A particle in a polyiamond of 37 triangles

·· ·· ·· ·· ·· ·· ·· ▲A ··
·· ·· ·· ▼B ▲C ▼D ▲E ▼F ▲G
▼H ▲I ▼J ▲K ▼L ▲M ▼N ·· ··
▲O ▼P ▲Q ▼R ▲S ▼T ▲U ▼V ▲W
▼X ▲Y ▼Z ▲a ▼b ▲c ▼d ▲e ▼f
▲g ▼h ▲i ▼j ▲k ·· ·· ·· ··

These equilateral triangles of side 1 are joined along their common edges. Bound the lowest eigenvalue λ₁ of the continuum −∇² with hard walls. How much must be known about the higher levels?

Bounds are rounded outwards (lower ones down, upper ones up), and the tabulated levels μ are rounded down and Ritz values up. Gaps come from the printed bounds.

The area is 37√3/4, so Faber–Krahn gives λ₁ ≥ 1.134. Along the three lattice directions, chord lengths ℓ are at most (6, 5, 4) in T and a; (5, 5, 4) in Q and Z; (6, 4, 4) in M. Each chord costs at least π²/ℓ², |∇ψ|² is 2/3 of the three squared derivatives' sum, and no triangle, listed or not, has a smaller Σ1/ℓ² than the first, so λ₁ ≥ (2π²/3)(1/36 + 1/25 + 1/16) ≥ 0.8571.

Crouzeix–Raviart functions are linear on each triangle and match only at edge midpoints. Their lowest level μ obeys μu = 16u − 4s, where s sums u over the other edges of an edge's two triangles. By Collatz–Wielandt, the largest s/u for any positive u on the 44 inner edges bounds μ from below:

edge | u | s | s/u ≤
AF | 5 | 12 + 5 = 17 | 3.400
BC | 18 | 21 + 42 = 63 | 3.500
CD | 21 | 18 + 42 + 14 = 74 | 3.524
CL | 42 | 18 + 21 + 59 + 55 = 153 | 3.643
DE | 14 | 21 + 12 + 18 = 51 | 3.643
EF | 12 | 5 + 14 + 18 + 5 = 42 | 3.500
EN | 18 | 14 + 12 + 37 = 63 | 3.500
FG | 5 | 5 + 12 = 17 | 3.400
HI | 19 | 28 + 39 = 67 | 3.527
IJ | 28 | 19 + 39 + 44 = 102 | 3.643
IP | 39 | 19 + 28 + 33 + 62 = 142 | 3.642
JK | 44 | 28 + 59 + 73 = 160 | 3.637
KL | 59 | 42 + 44 + 73 + 55 = 214 | 3.628
KR | 73 | 44 + 59 + 80 + 83 = 266 | 3.644
LM | 55 | 42 + 59 + 37 + 61 = 199 | 3.619
MN | 37 | 18 + 55 + 61 = 134 | 3.622
MT | 61 | 55 + 37 + 75 + 55 = 222 | 3.640
OP | 33 | 39 + 18 + 62 = 119 | 3.607
OX | 18 | 33 + 30 = 63 | 3.500
PQ | 62 | 39 + 33 + 80 + 73 = 225 | 3.630
QR | 80 | 73 + 62 + 73 + 83 = 291 | 3.638
QZ | 73 | 62 + 80 + 56 + 67 = 265 | 3.631
RS | 83 | 73 + 80 + 75 + 74 = 302 | 3.639
ST | 75 | 61 + 83 + 74 + 55 = 273 | 3.640
Sb | 74 | 83 + 75 + 65 + 46 = 269 | 3.636
TU | 55 | 61 + 75 + 28 + 36 = 200 | 3.637
UV | 28 | 55 + 36 + 10 = 101 | 3.608
Ud | 36 | 55 + 28 + 28 + 20 = 131 | 3.639
VW | 10 | 28 + 5 = 33 | 3.300
Wf | 5 | 10 + 7 = 17 | 3.400
XY | 30 | 18 + 56 + 34 = 108 | 3.600
YZ | 56 | 73 + 30 + 34 + 67 = 204 | 3.643
Yh | 34 | 30 + 56 + 16 + 21 = 123 | 3.618
Za | 67 | 73 + 56 + 65 + 49 = 243 | 3.627
ab | 65 | 74 + 67 + 49 + 46 = 236 | 3.631
aj | 49 | 67 + 65 + 25 + 21 = 178 | 3.633
bc | 46 | 74 + 65 + 28 = 167 | 3.631
cd | 28 | 36 + 46 + 20 = 102 | 3.643
de | 20 | 36 + 28 + 7 = 71 | 3.550
ef | 7 | 5 + 20 = 25 | 3.572
gh | 16 | 34 + 21 = 55 | 3.438
hi | 21 | 34 + 16 + 25 = 75 | 3.572
ij | 25 | 49 + 21 + 21 = 91 | 3.640
jk | 21 | 49 + 25 = 74 | 3.524

So μ ≥ 16 − 4×266/73 = 104/73, from KR. Liu's bound 1/λ₁ ≤ 1/μ + (0.1893h)² allows for what such functions miss on triangles of side h. With h = 1 it gives λ₁ ≥ 1.355. From above, take a continuous piecewise linear ψ with these values on the lattice with h = 1/2, where dots lie on the wall:

                                 ·
                               ·   ·
             ·   ·   ·   ·   ·   0   ·
               ·   2   3   2   1   0   ·
 ·   ·   ·   ·   ·   6   6   3   ·   ·   ·
   ·   3   7   9  11  10   6   ·
     ·   9  15  17  16  11   ·   ·   ·
   ·   8  16  20  20  16  10   4   2   ·
 ·   5  13  18  20  17  12   8   4   1   ·
   ·   7  13  16  13   9   6   4   2   ·
     ·   7  10   9   ·   ·   ·   ·   ·
   ·   2   5   5   3   ·
 ·   ·   ·   ·   ·   ·   ·

With Σψ² = 5468 and Σψψ′ = 14510 over neighbouring pairs, λ₁ ≤ 32(16404 − 14510)/(16404 + 14510) ≤ 1.961. On finer meshes, the same two methods give:

h | edges | μ | lower | upper | gap/upper | time
1/2 | 199 | 1.6555 | 1.631 | 1.949 | 16% | 20 ms
1/4 | 842 | 1.7278 | 1.721 | 1.841 | 6.5% | 20 ms
1/8 | 3460 | 1.757 | 1.755 | 1.803 | 2.7% | 80 ms
1/16 | 14024 | 1.770 | 1.769 | 1.789 | 1.1% | 1.0 s (also bounding λ₂ to λ₅)

The finest mesh also proves λ₂ ≥ ρ = 3.57. For a normalized trial state u of energy Λ < ρ and a field σ with div σ = −Λu, let η² = ∫|σ − ∇u|². Lehmann–Goerisch gives 1/λ₁ ≤ 1/Λ + ρη²/(Λ²(ρ − Λ)).

degree | triangles | η² | lower | upper Λ | gap/upper | time
2 | 148 | 0.036 | 1.734 | 1.8042 | 3.9% | 20 ms
4 | 148 | 0.0093 | 1.766 | 1.785 | 1.1% | 30 ms
2 | 288, graded | 0.0048 | 1.7737 | 1.7833 | 0.54% | 20 ms
4 | 428, graded | 4.35×10⁻⁵ | 1.779056 | 1.7791434 | 0.0049% | 70 ms

Keep degree 4 without grading, whose lowest Ritz values are 1.785, 3.604, 4.550 and 5.554. With n states, ρ must bound level n + 1 and exceed the n-th of these.

n | source of ρ | ρ | λ₁ ≥ | gap/1.785
1 | two equal discs (Krahn–Szegő) | 2.26 | 1.741 | 2.5%
1 | h = 1/2 | 3.25 | 1.764 | 1.2%
1 | h = 1/4 | 3.47 | 1.765 | 1.1%
1 | h = 1/16 | 3.57 | 1.766 | 1.1%
2 | h = 1/16 | 4.52 | 1.769 | 0.90%
4 | h = 1/16 | 6.50 | 1.772 | 0.73%